Weighted Anderson clusters for a spin-(1, ½, ½, ½) Heisenberg strip with four sites, two triangles and two pentagons per cell

Each cell n ∈ ℤ has spins aₙ, bₙ, cₙ and dₙ of lengths 1, ½, ½ and ½ (ħ = 1), and

H = Σₙ [aₙ·bₙ + 0.5 (aₙ·cₙ + bₙ·cₙ + dₙ·bₙ₊₁) + aₙ·dₙ + 2 bₙ·aₙ₊₁ + cₙ·dₙ].

Bound the ground-state energy per cell, e, by sharing each coupling among its copies in a finite cluster, equally and then optimally.

Gaps come from the printed, rounded bounds.

If the translates of K add up to H, then e is at least K's lowest level. All bounds are verified and rounded outwards. On the consecutive sites a₁, b₁, c₁, d₁, a₂, b₂ (written a₁…b₂), equal shares give

K = (1/2) (a₁·b₁ + a₂·b₂ + a₁·c₁ + b₁·c₁ + d₁·b₂) + a₁·d₁ + 2 b₁·a₂ + c₁·d₁.

The sectors of K begin at −3.7711 for total spin 0 (6 multiplets), −3.584 for 1 (13), −3.104 for 2 (11), −0.915 for 3 (5) and 2.75 for 4 (1). The lowest is a root of 16λ³ + 92λ² + 108λ − 43. So e ≥ −3.772.

The lowest multiplet has ⟨a₁·b₁⟩ = −0.01 and ⟨a₂·b₂⟩ = −0.99. To first order, moving part of a positive coupling to a copy with a higher mean raises the level. Optimizing and rounding gives

K = 0.9 a₁·b₁ + 0.1 a₂·b₂ + 0.5 a₁·c₁ + a₁·d₁ + 0.5 b₁·c₁ + 2 b₁·a₂ + c₁·d₁ + 0.5 d₁·b₂.

The sectors of K begin at −3.415 for total spin 0, −3.402 for 1, −3.407 for 2, −1.250 for 3 and 2.75 for 4. So e ≥ −3.415. This cluster's −3.411 in the table below uses the shares before rounding.

Matrix-product states of bond dimension χ give e ≤ −2.648 (χ = 2), −3.243 (χ = 4), −3.260 (χ = 8) and −3.262 (χ = 16 to 48). For 10 of the 22 clusters tried, picked by their results, the table has the lower bound with equal shares, that level's total spin, and the bound with optimized shares. A gap is the distance to −3.262 as a fraction of |e| ≈ 3.262.

cluster | spins | states | equal shares | total spin | gap | optimized | gap | time
a₁…b₂ | 6 | 144 | −3.772 | 0 | 16% | −3.411 | 4.6% | 0.03 s
b₁…d₂ | 7 | 192 | −3.983 | 0 | 22% | −3.829 | 17% | 0.05 s
a₁…c₂ | 7 | 288 | −3.725 | ½ | 14% | −3.411 | 4.6% | 0.06 s
c₁…a₃ | 7 | 288 | −3.896 | ½ | 19% | −3.483 | 6.8% | 0.06 s
d₁…b₃ | 7 | 288 | −3.768 | ½ | 16% | −3.409 | 4.5% | 0.07 s
a₁…d₂ | 8 | 576 | −3.647 | 0 | 12% | −3.348 | 2.6% | 0.1 s
a₁…a₃ | 9 | 1728 | −3.347 | 1 | 2.6% | −3.314 | 1.6% | 0.4 s
a₁…b₃ | 10 | 3456 | −3.543 | ½ | 8.6% | −3.303 | 1.3% | 0.7 s
a₁…c₃ | 11 | 6912 | −3.562 | 1 | 9.2% | −3.303 | 1.3% | 1 s
a₁…d₃ | 12 | 13824 | −3.488 | ½ | 6.9% | −3.289 | 0.83% | 3 s

So −3.289 ≤ e ≤ −3.262. The lower bound comes from the row a₁…d₃, by a separate certificate that is not printed. The cluster b₁…d₂, which cuts a₁·b₁, a₁·c₁, a₁·d₁, d₀·b₁ on the left and b₂·a₃, d₂·b₃ on the right, leaves an optimized gap of 0.567, which is 3.9 times the 0.147 of d₁…b₃, which cuts a₁·d₁, b₁·a₂, c₁·d₁ on the left and a₃·c₃, a₃·d₃, b₃·c₃, b₃·a₄ on the right. On a₁…a₃ optimizing gains 0.033. With the rest kept equal, reweighting aₙ·bₙ, aₙ·dₙ and cₙ·dₙ alone recovers 83% of the unrounded gain; aₙ·cₙ and bₙ·cₙ alone, 68%; bₙ·aₙ₊₁ alone, 3% (separate gains need not add up).

On a₁…d₃, the rounded shares below, listed from left to right, prove e ≥ −3.291. This cluster's −3.289 in the table above uses the shares before rounding. At the optimum, some state of the lowest level gives all copies of a term one mean. The means are uncertified.

term | copies' means at equal shares | new shares | common mean at the optimum | trial state
aₙ·bₙ | −0.20, −0.18, −0.81 | 0.31, 0.59, 0.1 | −0.397 | −0.380
aₙ·cₙ | −0.98, 0.26, 0.35 | 0.09, 0.3, 0.11 | 0.365 | 0.376
aₙ·dₙ | −0.98, −0.84, −0.54 | 0.12, 0.57, 0.31 | −0.698 | −0.723
bₙ·cₙ | 0.10, −0.08, −0.38 | 0.26, 0.27, −0.03 | −0.146 | −0.160
bₙ·aₙ₊₁ | −0.98, −0.97 | 0.87, 1.13 | −0.915 | −0.913
cₙ·dₙ | 0.24, −0.31, −0.60 | 0.12, 0.59, 0.29 | −0.466 | −0.457
dₙ·bₙ₊₁ | −0.05, −0.03 | 0.3, 0.2 | −0.011 | 0.031

Periodic rings have the uncertified energies per cell −3.2648 for 2 cells (inside [−3.289, −3.262]) and −3.2581 for 3 (above).

With coupling J on aₙ·cₙ, bₙ·cₙ and dₙ·bₙ₊₁, the cluster a₁…b₂ has these rounded best shares. The upper bounds use χ ≤ 16.

J | equal-share bound | shares of aₙ·bₙ | e ≥ | e ≤
0.25 | −3.692 | 0.9, 0.1 | −3.460 | −3.333
0.75 | −4.058 | 0.9, 0.1 | −3.714 | −3.280
1 | −4.379 | 0.8, 0.2 | −4.071 | −3.415
1.5 | −5.119 | 0.8, 0.2 | −4.844 | −3.992